Weighted cluster bounds for the t–Jz model on the square lattice with flux π at n = 5/8

Spin-½ electrons move on an infinite two-dimensional lattice with sites A and B in each cell, and the operators c are projected so that no site is doubly occupied. Each cell's bonds, with the far end's cell offset in brackets, are of two types:
  α: A–B, B–A(1,0), with t = 1
  β: A–A(0,1), with t = 1; B–B(0,1), with t = −1
Each site has four bonds.

  H = Σ_bonds [−t T_ij + Jz(Sᶻ_i Sᶻ_j − (1/4) n_i n_j)],

with T_ij = Σ_σ (c†_iσ c_jσ + h.c.), n_i = n_i↑ + n_i↓ and S_i the spin at i. Here Jz = 0.4. There are n = 5/8 electrons per site, or 5/4 per cell, with any magnetization, and e is the ground-state energy per site. How well do clusters of 2 to 10 sites bound e from below?

Bounds are rounded outwards (lower ones down, upper ones up). Unless stated otherwise, gaps and percentages come from the printed numbers.

Single bonds. Sharing each site's terms equally among its bonds writes H − μ Σ n_i, with μ = 3.2, as a sum of two-site operators h.
  α, 2 per cell: h = −T_12 + 0.4 Sᶻ_1 Sᶻ_2 − 0.1 n_1 n_2 − 0.8(n_1 + n_2). With N = 0 to 2 electrons the lowest levels are 0, −1.8 and −1.8.
  β, 2 per cell: the same h as α.
A cell has ⟨Σ n_i⟩ = 1.25, so e ≥ [2 × (−1.8) + 2 × (−1.8) + 3.2 × 1.25]/2 = −1.6000.

Upper bounds come from trial states. Uncorrelated sites, filled at random, have energy −5/64. A Fermi sea with one fixed spin direction on each site (a net spin of 0.31 per site) gives e ≤ −0.8887. Separate strips holding 7/8 of the bonds, in matrix-product states of bond dimension 120, give e ≤ −0.8810. A gap is the distance from a lower bound to −0.8887, relative to the energy −5/64 + 0.8887 ≈ 0.8106 gained over the uncorrelated sites.

Anderson's clusters. Averaging a ground state over the lattice's symmetries keeps its energy and gives equivalent terms equal means. All sites are equivalent. Symmetries may change signs of c, so within a type a hopping on a bond of opposite t counts with a minus sign. So if a cluster operator h has the same total coefficient, for each type of term, as one cell of H − μ Σ n_i, then 2e − 1.25μ = ⟨h⟩, which is at least the lowest level λ of h over all sectors of particle number and Sᶻ. Each bound has its own best μ, and a cluster's means refer to a mixture of the lowest states of h with the right density. The table gives the lower bound on e when each total is shared equally, and when the shares are optimized. Sites are named by position, so B10 is site B of cell (1,0).
row | sites | shape | bonds | largest sector | equal weights | optimized | gap | seconds
(a) | A00 B00 A01 | path | 1α 1β | 6 | −1.5049 | −1.4791 | 73% | <0.1
(b) | A00 B00 A01 B01 | 4-ring | 2α 2β | 12 | −1.2830 | −1.2830 | 49% | <0.1
(c) | A00 B00 B01 A10 | star | 2α 1β | 12 | −1.3788 | −1.3404 | 56% | 0.1
(d) | A00 B00 A01 B01 A02 | 4-ring, one dangling site | 2α 3β | 30 | −1.3159 | −1.2638 | 46% | 0.2
(e) | B00 A01 B01 B02 A11 | star | 2α 2β | 30 | −1.1807 | −1.1623 | 34% | 0.1
(f) | A00 B00 A01 B01 A02 B02 | two 4-rings | 3α 4β | 90 | −1.2293 | −1.2120 | 40% | 0.3
(g) | A00 B00 A01 B01 B02 A11 | 4-ring, two dangling sites | 3α 3β | 90 | −1.2463 | −1.1609 | 34% | 0.4
(h) | A00 B00 A01 B01 A02 B02 A11 | two 4-rings, one dangling site | 4α 4β | 210 | −1.2022 | −1.1477 | 32% | 0.7
(i) | A00 B00 A01 B01 A02 B02 A10 A11 | three 4-rings | 5α 5β | 560 | −1.1836 | −1.1324 | 30% | 4
(j) | B00 A01 B01 A02 B02 B03 A11 A12 | two 4-rings, two dangling sites | 4α 5β | 560 | −1.1968 | −1.1180 | 28% | 1
(k) | A00 B00 A01 B01 A02 B02 A10 A11 A12 | four 4-rings | 6α 6β | 1680 | −1.1434 | −1.1039 | 27% | 3
(l) | A00 B00 A01 B01 A02 B02 B03 A11 A12 | three 4-rings, one dangling site | 5α 6β | 1680 | −1.1679 | −1.1066 | 27% | 12
(m) | A00 B00 A01 B01 A02 B02 B03 A10 A11 A12 | four 4-rings, one dangling site | 6α 7β | 4200 | −1.1421 | −1.0882 | 25% | 26
(n) | B00 A01 B01 A02 B02 B03 A10 A11 B11 A12 | three 4-rings, two dangling sites | 6α 6β | 4200 | −1.1607 | −1.0921 | 25% | 80
With equal weights (d), (f), (g), (h), (i), (j) and (n) each lose to some smaller cluster. Optimized, (i) with 8 sites beats every equal-weight row. At equal size, optimized (e) beats (d), (g) beats (f) and (j) beats (i) despite having fewer bonds.

Number the sites as listed, from 1. Row (a) has bonds α 12, β 13. Its optimized weights, at μ = 0.19, round to
  h = −2 T_12 − 2 T_13 + 0.8 Sᶻ_1 Sᶻ_2 + 0.8 Sᶻ_1 Sᶻ_3 − 0.2 n_1 n_2 − 0.2 n_1 n_3 − 0.87 n_1 + 0.24 n_2 + 0.25 n_3.
With 0, 1, 2, … electrons the lowest levels are about 0.00, −3.195, −3.196, −1.18. The proved minimum gives e ≥ [−3.1957 + 0.19 × 1.25]/2 = −1.4791.

Row (e) has bonds α 23 35, β 13 34. Its optimized weights, at μ = 0.79, round to
  h = −2(T_23 + T_35)/2 + 2(T_13 + T_34)/2 + 0.8(Sᶻ_2 Sᶻ_3 + Sᶻ_3 Sᶻ_5)/2 + 0.8(Sᶻ_1 Sᶻ_3 + Sᶻ_3 Sᶻ_4)/2 − 0.2(n_2 n_3 + n_3 n_5)/2 − 0.2(n_1 n_3 + n_3 n_4)/2 − 0.31(n_1 + n_4)/2 − 0.31(n_2 + n_5)/2 − 0.96 n_3.
The levels are about 0.00, −2.60, −3.313, −3.312, −3.311, −2.38. The proved minimum gives e ≥ [−3.3131 + 0.79 × 1.25]/2 = −1.1628. A separate certificate, not shown, has less rounded coefficients, and its own minimum over all particle numbers gives −1.1623.

Row (g) has bonds α 12 34 46, β 13 24 45. Its optimized weights, at μ = 0.73, round to
  h = −0.08 T_12 − 1.01 T_34 − 0.91 T_46 − 0.08 T_13 + 1.01 T_24 + 0.91 T_45 + 0.16 Sᶻ_1 Sᶻ_2 + 0.4 Sᶻ_3 Sᶻ_4 + 0.24 Sᶻ_4 Sᶻ_6 + 0.16 Sᶻ_1 Sᶻ_3 + 0.4 Sᶻ_2 Sᶻ_4 + 0.24 Sᶻ_4 Sᶻ_5 − 0.16 n_1 n_2 − 0.1 n_3 n_4 + 0.06 n_4 n_6 − 0.16 n_1 n_3 − 0.1 n_2 n_4 + 0.06 n_4 n_5 + 0.21 n_1 − 0.03 n_2 − 0.03 n_3 − 1.14 n_4 − 0.24 n_5 − 0.23 n_6.
The levels are about 0.00, −2.62, −3.236, −3.233, −3.235, −3.237, −2.26. The proved minimum gives e ≥ [−3.2370 + 0.73 × 1.25]/2 ≥ −1.1623. A separate certificate with less rounded coefficients gives −1.1609.

Row (k) has bonds α 12 27 34 48 56 69, β 13 24 35 46 78 89. In its certificate, at μ = 0.42, h is the sum over rows of the coefficient times the average of the operators.
operators | equal share | mean at equal shares (uncertified) | optimized coefficient, rounded
T_ij on α bonds, total −2:
  T_12, T_27, T_56, T_69 | 2/3 | 0.55 | −0.82
  T_34, T_48 | 1/3 | 0.48 | −1.18
T_ij on β bonds, total −2:
  T_13, T_35, T_78, T_89 | 2/3 | 0.55 | −0.82
  −T_24, −T_46 | 1/3 | 0.48 | −1.18
Sᶻ_i Sᶻ_j on α bonds, total 0.8:
  Sᶻ_1 Sᶻ_2, Sᶻ_2 Sᶻ_7, Sᶻ_5 Sᶻ_6, Sᶻ_6 Sᶻ_9 | 2/3 | −0.03 | 0.48
  Sᶻ_3 Sᶻ_4, Sᶻ_4 Sᶻ_8 | 1/3 | −0.02 | 0.32
n_i n_j on α bonds, total −0.2:
  n_1 n_2, n_2 n_7, n_5 n_6, n_6 n_9 | 2/3 | 0.32 | −0.3
  n_3 n_4, n_4 n_8 | 1/3 | 0.30 | 0.1
Sᶻ_i Sᶻ_j on β bonds, total 0.8:
  Sᶻ_1 Sᶻ_3, Sᶻ_3 Sᶻ_5, Sᶻ_7 Sᶻ_8, Sᶻ_8 Sᶻ_9 | 2/3 | −0.03 | 0.48
  Sᶻ_2 Sᶻ_4, Sᶻ_4 Sᶻ_6 | 1/3 | −0.02 | 0.32
n_i n_j on β bonds, total −0.2:
  n_1 n_3, n_3 n_5, n_7 n_8, n_8 n_9 | 2/3 | 0.32 | −0.3
  n_2 n_4, n_4 n_6 | 1/3 | 0.30 | 0.1
n_i, total −0.84:
  n_1, n_5, n_7, n_9 | 4/9 | 0.67 | 0.35
  n_2, n_6 | 2/9 | 0.59 | −0.21
  n_3, n_8 | 2/9 | 0.59 | −0.21
  n_4 | 1/9 | 0.59 | −0.77
The levels are about 0.00, −1.66, −2.10, −2.40, −2.731, −2.732, −2.733, −2.53, −2.25, −1.64. The proved minimum gives e ≥ [−2.7332 + 0.42 × 1.25]/2 = −1.1041. A separate certificate with less rounded coefficients gives −1.1039. Equal weights let ⟨n_1⟩ exceed ⟨n_4⟩ by 0.08, and the optimum brings both to about 0.63.

Reweighting (k) gains 0.0395, or 16% of its gap at equal weights. By the unrounded bounds of separate runs, reweighting only T_ij gives 34% of that gain, only n_i gives 17%, only Sᶻ_i Sᶻ_j gives 3% and only n_i n_j gives 1%. Reweighting all but T_ij gives 59%, all but n_i gives 90%, all but Sᶻ_i Sᶻ_j gives over 99% and all but n_i n_j gives 99%.

The gap 0.2152 of (k) splits among the terms of H by the difference of their uncertified means (each T as on the first bond of its type):
term | coefficient per site | mean in the bound | in the best trial state | part of the gap
T_ij on α bonds | −1 | 0.506 | 0.409 | 0.097
T_ij on β bonds | −1 | 0.506 | 0.410 | 0.096
Sᶻ_i Sᶻ_j on α bonds | 0.4 | −0.031 | 0.000 | 0.012
n_i n_j on α bonds | −0.1 | 0.336 | 0.349 | −0.001
Sᶻ_i Sᶻ_j on β bonds | 0.4 | −0.031 | 0.000 | 0.012
n_i n_j on β bonds | −0.1 | 0.336 | 0.349 | −0.001

Result: −1.0882 ≤ e ≤ −0.8887, a gap of 25%. The lower bound comes from row (m), by a separate certificate that is not shown.